Two electrons and a fixed charge of −0.5 in a trap, lowest ³Pᵉ state: finding a lower bound with a short, complete proof

Electrons 1 and 2 move around a fixed centre of charge −0.5. Their distances from it are a and b, and from each other u, and ∇ acts on the coordinates of both. A harmonic trap of frequency 0.6 pulls both towards the centre. E is the lowest level with orbital angular momentum 1 and even parity. In atomic units
  H = −∇²/2 + V, with V = 1/(2a) + 1/(2b) + 1/u + 9a²/50 + 9b²/50.
A large variational calculation gives a computed E, which guides the searches but is not used in the proofs. The task is to prove a lower bound without a basis set, and to find an upper bound.

Use Hylleraas's coordinates s = a + b, t = a − b and u. Let p = ab, and let c = (a² + b² − u²)/(2ab) be the cosine of the angle at the centre. So V = 1/u + s/(2p) + 9s²/100 + 9t²/100, and the configurations are |t| ≤ u ≤ s. The Cartesian coordinates x₁, y₁, x₂, y₂ are measured from the centre. The lowest state with angular momentum 0 about the z axis is unique and has no nodes beyond those that its symmetry forces, so it is χ times a function of s, t and u that is even in t, where χ = x₁y₂ − y₁x₂. As ∇²χ = 0, ∇²(χf) = χΔf, where Δf = ∇²f + 2∇χ·∇f/χ. Then
  |∇s|² = 2, |∇t|² = 2, |∇u|² = 2, ∇s·∇t = 0, ∇s·∇u = s(1 − c)/u, ∇t·∇u = t(1 + c)/u, Δs = 4s/p, Δt = −4t/p, Δu = 8/u.

The local energy of φ = χ exp(−S) is
  W = Hφ/φ = V + ΔS/2 − |∇S|²/2.
For any state ψ of this form, integration by parts gives ⟨ψ|H − W|ψ⟩ = ∫|∇ψ − ψ∇φ/φ|²/2 ≥ 0, so E ≥ inf W (Barta's inequality). Here S must be finite inside the region. It may have cusps, but no kink across a surface, which would add a delta function to W. To be checked by hand, the proof must be short, so allow at most 45 terms in the numerator of W minus a constant, as one fraction in s, t and u. Limits are for ε → 0⁺. Proved bounds are rounded outwards.

A beam search adds simple terms to S one at a time, within that limit, with constants sized from the variational calculation. At each step it keeps up to three forms of S, judged by their gap to the computed E and the length of the numerator, and in all it tries about 130. The steps below retrace the winning form, and show in hindsight that all but the last fall short of the final bound. Each new term is compared with others that are picked afterwards, from those that do clearly worse, or from the best few of those that are too long for the search.

Start with S = αs + β(a² + b²), for which
  W = 1/u + 10β + (4α + 1)s/(2p) + 9s²/100 + 9t²/100 − (α + βa + βb)² − (βa − βb)².
A search over simple configurations finds a few that bound inf W from above.
  At s = 4, t = 1, u = 4 (in line on opposite sides of the centre), W is W₁ = −α² − 8αβ − 17β² + 32α/15 + 10β + 347/150.
  At s = 4, t = 2, u = 4 (in line on opposite sides of the centre), W is W₂ = −α² − 8αβ − 20β² + 8α/3 + 10β + 163/60.
So inf W ≤ 3W₁/4 + W₂/4 = −α² − 8αβ − 71β²/4 + 34α/15 + 10β + 2897/1200 = 13763/3600 − (15α + 60β − 17)²/225 − 7(15β − 4)²/900. Whatever the coefficients, that is at most 3.83.

Some candidates for a term γf, with all the coefficients optimized (computed):
  f | terms in the numerator | best γ | inf W
  ln(3 + u) | 24 | −0.72 | 3.907
  u³/s² | 22 | −0.043 | 3.860
  u²/(2 + s)² | 51 | −0.55 | 3.877
  u/(5 + s) | 39 | −1.0 | 3.897
The winning form has f = ln(3 + u), for which Δf = 8/(u(3 + u)) − 2/(3 + u)², so that S = αs + β(a² + b²) + γ ln(3 + u).
The optimum has α ≈ −0.109, β ≈ 0.300 and γ ≈ −0.723. To leave room to round the coefficients, aim for E ≥ 3.903.

Round the coefficients to fractions one at a time, optimizing the rest again. Repeat with larger denominators, and keep the shortest proof found. With S = −11s/100 + 3(a² + b²)/10 − 18 ln(3 + u)/25,
  ∂S/∂s = −11/100 + 3a/10 + 3b/10
  ∂S/∂t = 3a/10 − 3b/10
  ∂S/∂u = −18/(25(3 + u))
  ΔS = 6 − 11s/(25p) − 144/(25u(3 + u)) + 36/(25(3 + u)²)
Multiply W − 3.903 by D = 10000u(3 + u)²(s² − t²), which is positive, one part at a time:
  D(V − 3.903) = 90000s² + 180000su − 90000t² − 291270s²u + 120000su² + 291270t²u − 224180s²u² + 20000su³ + 224180t²u² + 8100s⁴u − 39030s²u³ − 8100t⁴u + 39030t²u³ + 5400s⁴u² − 5400t⁴u² + 900s⁴u³ − 900t⁴u³
  DΔS/2 = −86400s² − 79200su + 86400t² + 248400s²u − 52800su² − 248400t²u + 180000s²u² − 8800su³ − 180000t²u² + 30000s²u³ − 30000t²u³
  D|∇S|²/2 = u(3 + u)²(30s − 11)²(s² − t²) − 144s(3 + u)(30s − 11)(u² − t²) + 900t²u(3 + u)²(s² − t²) − 4320t²(3 + u)(s² − u²) + 5184u(s² − t²)
    = 6273s²u − 4752st² + 4752su² − 6273t²u − 5940s³u − 12234s²u² + 4356st²u + 1584su³ + 12234t²u² + 8100s⁴u − 3960s³u² − 4199s²u³ + 3960st²u² − 8100t⁴u + 4199t²u³ + 5400s⁴u² − 660s³u³ + 660st²u³ − 5400t⁴u² + 900s⁴u³ − 900t⁴u³
  N = D(W − 3.903) = 3600s² + 100800su − 3600t² − 49143s²u + 4752st² + 62448su² + 49143t²u + 5940s³u − 31946s²u² − 4356st²u + 9616su³ + 31946t²u² + 3960s³u² − 4831s²u³ − 3960st²u² + 4831t²u³ + 660s³u³ − 660st²u³
Using the symmetry, put t = svw and u = sv, with s ≥ 0, 0 ≤ v ≤ 1 and 0 ≤ w ≤ 1. Then
  N = s²N₁
  N₁ = 3600 + 100800v − 49143sv + 5940s²v + 62448sv² − 31946s²v² − 3600v²w² + 3960s³v² + 9616s²v³ + 4752sv²w² − 4831s³v³ + 49143sv³w² + 660s⁴v³ − 4356s²v³w² + 31946s²v⁴w² − 3960s³v⁴w² + 4831s³v⁵w² − 660s⁴v⁵w²
    = 10v(1 − v²w²)(4 − s)²(540 + 405sv + 12sv² + 62s²v²) + 450v(1 − vw²)(4 − s)² + 10(3 − sv)²(40 + 71v) + 45s²v(1 − v²w²)(2 − sv)²/2 + sv²(1 − v)(1863 + 54s + 454svw²) + 57sv(1 − v²) + s³v³(1 − v²w²)(18 + 35s)/2 + 810v + 45sv² + 3600v²w² + 1152sv²w² + 86400v³w² + 450s²v²w² + 5943sv³w² + 680s²v³w² + 64800sv⁴w² + 1920sv⁵w² + 8960s²v⁵w²
In the final forms, every term is a product of squares and of factors that are nonnegative in the allowed ranges, so W ≥ 3.903 everywhere, and E ≥ 3.903.

For an upper bound, try ψ = χP exp(−S), with S = αs and P a polynomial. With the parameters optimized (computed), a constant polynomial gives 4.3082. Add up to three more terms, one at a time, for as long as each closes at least 5% of the gap to the computed E and leaves the working short.
For the first of them, nine candidates are tried. The best, and a few of those that do clearly worse, would give:
  t²u: 4.2204
  s²: 4.1457
  u: 4.2743
Keep s².
The other eight are tried for the next term, and are listed in the same way:
  u: 4.1422
  st²: 4.0106
  t²: 4.0373
Keep st².
The other seven are tried for the next term, and are listed in the same way:
  t²: 4.0082
  u²: 4.0033
  s: 4.0016
  su: 4.0029
Keep s.

Take S = 9s/5 and P = 7 + 5s² − st² − 10s. By the variational principle E ≤ ⟨WP² + |∇P|²/2⟩/⟨P²⟩, where ⟨X⟩ is the mean of X with weight |χ|² exp(−2S). Here
  W = V + ΔS/2 − |∇S|²/2 = 1/u − 81/25 + 41s/(10p) + 9s²/100 + 9t²/100
  P² = 49 − 140s + 170s² − 100s³ − 14st² + 25s⁴ + 20s²t² − 10s³t² + s²t⁴
  |∇P|²/2 = 100 − 200s + 100s² + 20t² − 20st² + 4s²t² + t⁴
The volume element times |χ|² is proportional to u(s² − t²)(s² − u²)(u² − t²), with t from 0 to u, u from 0 to s and s from 0 to ∞. Every integral is then a sum of ∫sˡtᵐuⁿ exp(−ks) = (l + m + n + 2)!/((m + 1)(m + n + 2)kˡ⁺ᵐ⁺ⁿ⁺³).
With the exact means, ⟨P²⟩ ≈ 651.234 and ⟨WP² + |∇P|²/2⟩ ≈ 2606.59, which proves E ≤ 4.0026.

Together, 3.903 ≤ E ≤ 4.0026, a window of 0.0996.